Is there a gap in a qutrit chain with the moves 01 ↔ 20, 11 ↔ 22 and 12 ↔ 21?

Each site of an infinite chain has the states |0⟩, |1⟩, |2⟩, and H = Σhᵢ, where hᵢ acts on 2 consecutive sites as P₁ + P₂ + P₃ + P₄, with orthogonal projectors on
P₁: |01⟩ − 3|20⟩
P₂: 2|11⟩ − |22⟩
P₃: |12⟩ − |21⟩
P₄: |02⟩
Bound Δ, the infimum of the positive spectrum over all finite defects and domain walls between zero-energy states.

All bounds are rounded outwards (lower ones down, upper ones up). The percentage width comes from the printed bounds, as does the percentage after “at least”, which is rounded down.

The moves conserve the count N(1) + N(2). Up to period 3, the repeating pattern on which no term acts is 0.

Upper bounds. H maps a finite defect in such patterns only to other shapes and positions of it, and any positive level among these is at least Δ (z is the Bloch phase per step, tried at ±1). A search of hundreds of defects for low levels gave these examples:
- …000 11 000…, …000 22 000… and …000 201 000… form a closed class, which travels in steps of 1. On it 10H = [[9,−4,−3], [−4,21,−3z⁻¹], [−3,−3z,20]]. At z = 1 the lowest level is at most 0.6715, a root of 500x³ − 2500x² + 3775x − 1559.
- …000 102 000…, …000 2002 000…, …000 1001 000… and …000 20001 000… form a closed class, which stays in place. On it 10H = [[20,−3,−3,0], [−3,38,0,−3], [−3,0,2,−3], [0,−3,−3,20]]. Here the lowest level is (10 − 3√10)/5 ≤ 0.1027.
- …000 1 000… and …000 2 000… form a closed class, which stays in place. On it 10H = [[1,−3], [−3,19]]. Here the lowest level is (10 − 3√10)/10 ≤ 0.0513168.

On 3 sites, h₁+h₂ splits the strings on which it acts into connected classes:
001 020: [[1,−3], [−3,19]]/10, characteristic polynomial 10x² − 20x + 1, eigenvalues (10 − 3√10)/10, (10 + 3√10)/10
002 (and 1 more with this spectrum): 1
010 200: [[1,−3], [−3,9]]/10, eigenvalues 0, 1
011 022 110 201 220: [[9,−4,0,−3,0], [−4,12,0,0,0], [0,0,8,0,−4], [−3,0,0,10,−3], [0,0,−4,−3,11]]/10, characteristic polynomial (5x − 2)(x − 1)(5x − 8)(100x² − 200x + 81), eigenvalues 2/5, (10 − √19)/10, 1, (10 + √19)/10, …
012 021 202: [[6,−5,−3], [−5,15,0], [−3,0,19]]/10, characteristic polynomial (x − 2)(20x² − 40x + 11), eigenvalues (10 − 3√5)/10, (10 + 3√5)/10, 2
101 120 210: [[1,−3,0], [−3,14,−5], [0,−5,5]]/10, characteristic polynomial x(20x² − 40x + 11), eigenvalues 0, (10 − 3√5)/10, (10 + 3√5)/10
111 122 212 221 (and 1 more with this spectrum): [[16,−4,0,−4], [−4,7,−5,0], [0,−5,10,−5], [−4,0,−5,7]]/10, eigenvalues 0, 7/10, 13/10, 2

Lower bounds. Let εₘ be the least nonzero level of m consecutive terms with open ends. Terms more than 1 apart commute, so their products are ≥ 0, and ‖h‖ ≤ 1. Squaring the block and adding its translates, as Knabe did, then gives Δ ≥ (mεₘ − 1)/(m − 1), which no length below makes positive. More flexibly, a semidefinite program makes Σᵢⱼhᵢhⱼ/(m − |i − j|) − γΣhᵢ/m + Y⊗1 − 1⊗Y ≥ 0 on the block, where Y acts on the excited states of m − 1 terms, within each class of strings that they connect. Over all translates Y cancels and only distant products are missing, so H² ≥ γH and Δ ≥ γ.
m | largest matrix | εₘ ≥ | in the class of | unknowns in Y | γ | seconds
2 | 5 | 0.0513 | 001 | 4 | fails (≈ −0.16) | 0.02
3 | 12 | 0.0282 | 0101 | 42 | fails (≈ −0.0094) | 0.05
4 | 28 | 0.0282 | 01010 | 291 | 0.0513166 | 0.2
5 | 64 | 0.0282 | 010100 | – | not run | 0.07
6 | 144 | 0.0282 | 0101000 | – | not run | 0.2

What mattered at m = 4. Each version of that inequality is limited by a worst block state (uncertified), whose products at distance 0, 1, … add up to about the best γ, in units of its energy. With Y = 0 it has 21, 51, 28, ≈0% of its energy on successive terms, whereas Y forces equal shares.
version | % of its energy in the leading parts of h | products by distance | γ
Y = 0 | P₃: 39, P₄: 32, P₁: 29 | 1.000, −1.310, 0.023, ≈0 | none
no products beyond distance 1 | P₃: 42, P₄: 32, P₁: 26 | 1.0000, −0.9991 | 0.000855
full | P₁: 50, P₄: 50 | 1.0000, −0.9487, ≈0, ≈0 | 0.0513166

So 0.0513166 ≤ Δ ≤ 0.0513168, a width of under 0.001% of the upper bound. The level ε₆ ≤ 0.0283, with 22, 51, 27, ≈0, ≈0, ≈0% of its energy on successive terms, lies at least 44% below Δ: the ends put it inside the bulk gap.